Certified correlations of the spin-½ XYZ chain with a three-spin term

Each site n ∈ ℤ has a spin Sₙ of length ½ (ħ = 1), and

H = Σₙ [SˣₙSˣₙ₊₁ + 0.5 SʸₙSʸₙ₊₁ + 0.2 SᶻₙSᶻₙ₊₁ + SˣₙSᶻₙ₊₁Sˣₙ₊₂ + SʸₙSᶻₙ₊₁Sʸₙ₊₂].

Bound the mean of O = SʸₙSʸₙ₊₁, averaged over n, in every ground state, and then other correlations.

Bounds are rounded outwards (lower ones down, upper ones up). Widths come from the printed bounds.

The spectrum of O runs from −0.25 to 0.25. A matrix-product state of bond dimension χ = 48 has energy at most U = −0.3079 per site. A ground state of H is a trial state for H + tΣₙO, so if that operator's energy is at least L(t), then t⟨O⟩ ≥ L(t) − U.

For t = 1, that operator is the sum of the translates of

K = 0.5 Sˣ₁Sˣ₂ + 0.5 Sˣ₃Sˣ₄ + 0.62 Sʸ₁Sʸ₂ + 0.26 Sʸ₂Sʸ₃ + 0.62 Sʸ₃Sʸ₄ − 0.24 Sᶻ₁Sᶻ₂ + 0.68 Sᶻ₂Sᶻ₃ − 0.24 Sᶻ₃Sᶻ₄ + 0.5 (Sˣ₁Sᶻ₂Sˣ₃ + Sʸ₁Sᶻ₂Sʸ₃) + 0.5 (Sˣ₂Sᶻ₃Sˣ₄ + Sʸ₂Sᶻ₃Sʸ₄).

The sectors of K begin at −0.4951 for even parity under Π(−1)^(s − m) and −0.4947 for odd. So ⟨O⟩ ≥ (−0.496 + 0.3079)/1 ≥ −0.189.

For t = −0.25, take

K = 0.48 Sˣ₁Sˣ₂ + 0.04 Sˣ₂Sˣ₃ + 0.48 Sˣ₃Sˣ₄ + 0.15 Sʸ₁Sʸ₂ − 0.05 Sʸ₂Sʸ₃ + 0.15 Sʸ₃Sʸ₄ − 0.01 Sᶻ₁Sᶻ₂ + 0.22 Sᶻ₂Sᶻ₃ − 0.01 Sᶻ₃Sᶻ₄ + 0.5 (Sˣ₁Sᶻ₂Sˣ₃ + Sʸ₁Sᶻ₂Sʸ₃) + 0.5 (Sˣ₂Sᶻ₃Sˣ₄ + Sʸ₂Sᶻ₃Sʸ₄).

The sectors of K begin at −0.317 for even parity and −0.316 for odd. So ⟨O⟩ ≤ (−0.317 + 0.3079)/(−0.25) ≤ 0.037.

Averaged over translations, any state's density matrix on S₁…S₇ has equal marginals on its first and last six spins. Minimizing the energy over all such matrices, at round values of t picked with hindsight from the optimization below, gives:

t | L(t) | ⟨O⟩
−1 | −0.307 | ≤ −0.0009
−0.5 | −0.284 | ≤ −0.047
−0.2 | −0.2988 | ≤ −0.045
0.2 | −0.3394 | ≥ −0.158
0.5 | −0.382 | ≥ −0.149
1 | −0.471 | ≥ −0.164

With t optimized for each side, and shown rounded, the interval closes as follows. Each row rests on separate certificates, which are not printed. Widths are fractions of the operator's spectral range.

cluster | L(0) | best t (lower, upper) | ⟨O⟩ | width | time
S₁S₂S₃ | −0.444 | 5.5, −1.34 | −0.246 to 0.054 | 60% | 0.04 s
S₁…S₄ | −0.339 | 0.89, −0.49 | −0.186 to −0.005 | 36% | 0.05 s
S₁…S₅ | −0.334 | 0.89, −0.51 | −0.186 to −0.030 | 31% | 0.08 s
S₁…S₆ | −0.325 | 0.55, −0.489 | −0.158 to −0.030 | 26% | 0.2 s
S₁…S₇ | −0.3166 | 0.40, −0.33 | −0.148 to −0.053 | 19% | 2 s

Without any U, S₁…S₇ allows −0.25 to 0.25; with U = −0.262 (χ = 1), −0.207 to 0.034; with U = −0.3046 (χ = 2), −0.155 to −0.044.

The same method bounds other means. The last two columns, from the density matrix that gives L(0) and from the trial state, are uncertified.

operator | spectral range | proved on S₁…S₇ | width | at L(0) | trial state
SˣₙSˣₙ₊₁ | 0.5 | −0.226 to −0.157 | 14% | −0.195 | −0.202
SʸₙSʸₙ₊₁ | 0.5 | −0.148 to −0.053 | 19% | −0.102 | −0.087
SᶻₙSᶻₙ₊₁ | 0.5 | −0.115 to −0.026 | 18% | −0.071 | −0.063
SˣₙSᶻₙ₊₁Sˣₙ₊₂ + SʸₙSᶻₙ₊₁Sʸₙ₊₂ | 0.5 | −0.081 to −0.028 | 11% | −0.056 | −0.049
SˣₙSˣₙ₊₂ | 0.5 | 0.104 to 0.211 | 21% | 0.162 | 0.175
SᶻₙSᶻₙ₊₂ | 0.5 | −0.028 to 0.035 | 13% | 0.004 | 0.007
SʸₙSʸₙ₊₂ | 0.5 | 0.003 to 0.099 | 19% | 0.049 | 0.034
SˣₙSˣₙ₊₃ | 0.5 | −0.205 to −0.075 | 26% | −0.148 | −0.162
SᶻₙSᶻₙ₊₃ | 0.5 | −0.025 to 0.050 | 15% | 0.011 | 0.011

The signs of ⟨SᶻₙSᶻₙ₊₂⟩ and ⟨SᶻₙSᶻₙ₊₃⟩ stay open.